Order of two Bloch levels at Z in a tetragonal lattice with space group P4₂22

A particle in the infinite continuum has H = −∇² + V, with

V = −0.5 C₁ − 0.4 C₂ + 0.8 C₃
C₁ = cos x + cos y
C₂ = cos x cos z − cos y cos z
C₃ = sin x sin y sin z

The coordinates are the phases bᵢ·r of the cell's reciprocal basis, so ∇² = ∂x² + ∂y² + 1.5∂z², with energies in units of ħ²b₁²/2m. Reciprocal vectors G = (h, j, l) have integer entries, and |G|² = h² + j² + 1.5l².

At Bloch vector k = (0, 0, 1/2), sector A is even under (x, y, z) → (−y, x, z + π), and odd under (−y, −x, −z + π). Sector B is odd under (−y, x, z + π) and (−y, −x, −z + π). Bound their lowest levels, E_A and E_B, and Δ = E_B − E_A.

Bounds are rounded outwards (lower ones down, upper ones up). Percentages, and bounds on Δ for this V, come from the printed numbers.

Term by term V ≥ −(0.5×2 + 0.4×2 + 0.8×1) = −2.6, and subdividing the cell proves V ≥ v = −1.12.

Sector A has symmetrized waves of kinetic energy 1.375, 2.375, 4.375, …, of which twelve are needed.

function | kinetic energy t | mean square
f₁ = sin x cos(z/2) + sin y sin(z/2) | 1.375 | 1/2
f₂ = cos x sin y sin(z/2) + sin x cos y cos(z/2) | 2.375 | 1/4
f₃ = sin 2x cos(z/2) + sin 2y sin(z/2) | 4.375 | 1/2
f₄ = sin x cos(3z/2) − sin y sin(3z/2) | 4.375 | 1/2
f₅ = cos 2x sin y sin(z/2) + sin x cos 2y cos(z/2) | 5.375 | 1/4
f₆ = sin 2x cos y cos(z/2) + cos x sin 2y sin(z/2) | 5.375 | 1/4
f₇ = cos x sin y sin(3z/2) − sin x cos y cos(3z/2) | 5.375 | 1/4
f₈ = sin 2x cos(3z/2) − sin 2y sin(3z/2) | 7.375 | 1/2
f₉ = cos 2x sin 2y sin(z/2) + sin 2x cos 2y cos(z/2) | 8.375 | 1/4
f₁₀ = cos 2x sin y sin(3z/2) − sin x cos 2y cos(3z/2) | 8.375 | 1/4
f₁₁ = sin 2x cos y cos(3z/2) − cos x sin 2y sin(3z/2) | 8.375 | 1/4
f₁₂ = cos 2x sin 2y sin(3z/2) − sin 2x cos 2y cos(3z/2) | 11.375 | 1/4

C₁f₁ = f₂ + (1/2) f₃
C₂f₁ = −(1/2) f₂ + (1/4) f₃ + (1/2) f₇ + (1/4) f₈
C₃f₁ = (1/4) f₁ − (1/4) f₄ − (1/4) f₅ − (1/4) f₁₀
Vf₁ = 0.2 f₁ − 0.3 f₂ − 0.35 f₃ − 0.2 f₄ − 0.2 f₅ − 0.2 f₇ − 0.1 f₈ − 0.2 f₁₀
C₁f₂ = (1/2) f₁ + (1/2) f₅ + (1/2) f₆
C₂f₂ = −(1/4) f₁ − (1/4) f₄ − (1/4) f₅ + (1/4) f₆ + (1/4) f₁₀ + (1/4) f₁₁
C₃f₂ = (1/8) f₃ − (1/8) f₈ − (1/8) f₉ − (1/8) f₁₂
Vf₂ = −0.15 f₁ + 0.1 f₃ + 0.1 f₄ − 0.15 f₅ − 0.35 f₆ − 0.1 f₈ − 0.1 f₉ − 0.1 f₁₀ − 0.1 f₁₁ − 0.1 f₁₂

So f₁ has energy θ = 1.375 + 0.2 = 1.575, and squared couplings (after normalization) w₂ = 0.3²/2 = 0.045, w₃ = 0.35² = 0.1225, w₄ = 0.2² = 0.04, w₅ = 0.2²/2 = 0.02, w₇ = 0.2²/2 = 0.02, w₈ = 0.1² = 0.01 and w₁₀ = 0.2²/2 = 0.02. Orthogonal to f₁ and f₂, H ≥ t + v ≥ 4.375 − 1.12 = 3.255. So E = 1.427 is a lower bound if the Schur complement of H − E on f₁ and f₂ is nonnegative. Each other function lowers that by at most the product of its couplings over t + v − E, which leaves 1/2 × [[a, b], [b, c]], with
a = 0.148 − 0.1625/1.828 − 0.04/2.828 − 0.01/4.828 − 0.02/5.828 ≥ 0.0394
c = 0.474 − 0.02/1.828 − 0.0725/2.828 − 0.01/4.828 − 0.015/5.828 − 0.005/8.828 ≥ 0.4322
|b| = |−0.15 + 0.055/1.828 − 0.015/2.828 − 0.01/4.828 − 0.01/5.828| ≤ 0.1291
As a > 0 and ac ≥ b², E_A ≥ 1.427. From above, f₁ + u f₂ has energy (1.575 − 0.3 u + 1.1875 u²)/(1 + 0.5 u²), and u = 0.35 gives E_A ≤ 1.523.

Sector B starts at t = 1.375, 2.375, 4.375, …, of which twelve are needed.

function | t | mean square
g₁ = sin x sin(z/2) + sin y cos(z/2) | 1.375 | 1/2
g₂ = cos x sin y cos(z/2) + sin x cos y sin(z/2) | 2.375 | 1/4
g₃ = sin 2x sin(z/2) + sin 2y cos(z/2) | 4.375 | 1/2
g₄ = sin x sin(3z/2) − sin y cos(3z/2) | 4.375 | 1/2
g₅ = sin 2x cos y sin(z/2) + cos x sin 2y cos(z/2) | 5.375 | 1/4
g₆ = cos 2x sin y cos(z/2) + sin x cos 2y sin(z/2) | 5.375 | 1/4
g₇ = cos x sin y cos(3z/2) − sin x cos y sin(3z/2) | 5.375 | 1/4
g₈ = sin 2x sin(3z/2) − sin 2y cos(3z/2) | 7.375 | 1/2
g₉ = cos 2x sin 2y cos(z/2) + sin 2x cos 2y sin(z/2) | 8.375 | 1/4
g₁₀ = sin 2x cos y sin(3z/2) − cos x sin 2y cos(3z/2) | 8.375 | 1/4
g₁₁ = cos 2x sin y cos(3z/2) − sin x cos 2y sin(3z/2) | 8.375 | 1/4
g₁₂ = cos 2x sin 2y cos(3z/2) − sin 2x cos 2y sin(3z/2) | 11.375 | 1/4

C₁g₁ = g₂ + (1/2) g₃
C₂g₁ = (1/2) g₂ − (1/4) g₃ + (1/2) g₇ + (1/4) g₈
C₃g₁ = (1/4) g₁ + (1/4) g₄ − (1/4) g₆ + (1/4) g₁₁
Vg₁ = 0.2 g₁ − 0.7 g₂ − 0.15 g₃ + 0.2 g₄ − 0.2 g₆ − 0.2 g₇ − 0.1 g₈ + 0.2 g₁₁
C₁g₂ = (1/2) g₁ + (1/2) g₅ + (1/2) g₆
C₂g₂ = (1/4) g₁ − (1/4) g₄ − (1/4) g₅ + (1/4) g₆ + (1/4) g₁₀ + (1/4) g₁₁
C₃g₂ = (1/8) g₃ + (1/8) g₈ − (1/8) g₉ + (1/8) g₁₂
Vg₂ = −0.35 g₁ + 0.1 g₃ + 0.1 g₄ − 0.15 g₅ − 0.35 g₆ + 0.1 g₈ − 0.1 g₉ − 0.1 g₁₀ − 0.1 g₁₁ + 0.1 g₁₂

Here θ = 1.375 + 0.2 = 1.575, and w₂ = 0.7²/2 = 0.245, w₃ = 0.15² = 0.0225, w₄ = 0.2² = 0.04, w₆ = 0.2²/2 = 0.02, w₇ = 0.2²/2 = 0.02, w₈ = 0.1² = 0.01 and w₁₁ = 0.2²/2 = 0.02. Keeping g₁ and g₂, with E = 1.27 below 4.375 − 1.12:
a = 0.305 − 0.0625/1.985 − 0.04/2.985 − 0.01/4.985 − 0.02/5.985 ≥ 0.2547
c = 0.5525 − 0.02/1.985 − 0.0725/2.985 − 0.01/4.985 − 0.015/5.985 − 0.005/8.985 ≥ 0.513
|b| = |−0.35 − 0.005/1.985 − 0.035/2.985 + 0.01/4.985 + 0.01/5.985| ≤ 0.3606
As a > 0 and ac ≥ b², E_B ≥ 1.27. From above, g₁ + u g₂ has energy (1.575 − 0.7 u + 1.1875 u²)/(1 + 0.5 u²), and u = 0.68 gives E_B ≤ 1.339.

So far −0.253 ≤ Δ ≤ −0.088, which already puts B lower. Now let P project on a sector's n functions of least kinetic energy, listed above or not. Ritz's upper bound ignores the rest. Schur's lower bound keeps the couplings to them, but lowers V to −1.12 among them. Aronszajn's lowers W = V + 1.12 ≥ 0 to WP(PWP)⁻¹PW, and also bounds the second level, which Temple's inequality needs.

sector | n | Ritz (upper) | Schur | Aronszajn | Temple | (upper − best lower)/splitting | time
A | 1 | 1.58 | 1.12 | 1.16 | −15.95 | 250% | 5 ms
A | 4 | 1.479 | 1.453 | 1.454 | 1.369 | 15% | 5 ms
A | 11 | 1.45994 | 1.45949 | 1.45950 | 1.45558 | 0.26% | 4 ms
A | 25 | 1.4595564 | 1.4595471 | 1.4595472 | 1.4593940 | 0.0055% | 5 ms
A | 59 | 1.45954778 | 1.45954776 | 1.45954776 | 1.45954739 | 1.2×10⁻⁵% | 12 ms
B | 1 | 1.58 | 0.87 | 1.00 | 0.54 | 345% | 4 ms
B | 4 | 1.319 | 1.281 | 1.284 | 1.223 | 21% | 6 ms
B | 11 | 1.29187 | 1.29139 | 1.29140 | 1.28845 | 0.28% | 6 ms
B | 25 | 1.2914511 | 1.2914434 | 1.2914436 | 1.2913644 | 0.0045% | 5 ms
B | 59 | 1.29144403 | 1.29144400 | 1.29144400 | 1.29144356 | 1.8×10⁻⁵% | 14 ms

Hence −0.16810378 ≤ Δ ≤ −0.16810373, and B is lower. Among all the levels at this k (uncertified), E_B is band 7.

First-order perturbation theory gives Δ = 0, missing the splitting. Second order gives 1.575 − 0.045/1 − 0.1625/3 − 0.04/4 − 0.01/6 − 0.02/7 ≈ 1.4613 for A, which is provably too high, by about 1.0% of |Δ|. For B it gives 1.575 − 0.245/1 − 0.0625/3 − 0.04/4 − 0.01/6 − 0.02/7 ≈ 1.2946, which is provably too high, by about 1.9% of |Δ|.

By Hellmann–Feynman, ⟨C⟩ is a level's slope in that term's amplitude. The means in the converged states are uncertified, and the last column is proved.

term | mean in f₁ | in state A | in g₁ | in state B | Δ without the term
C₁ | 0 | 0.43 | 0 | 0.62 | [−0.000001, 0.000001]
C₂ | 0 | −0.08 | 0 | 0.32 | [−0.000001, 0.000001]
C₃ | 1/4 | 0.19 | 1/4 | 0.14 | [−0.133, −0.132]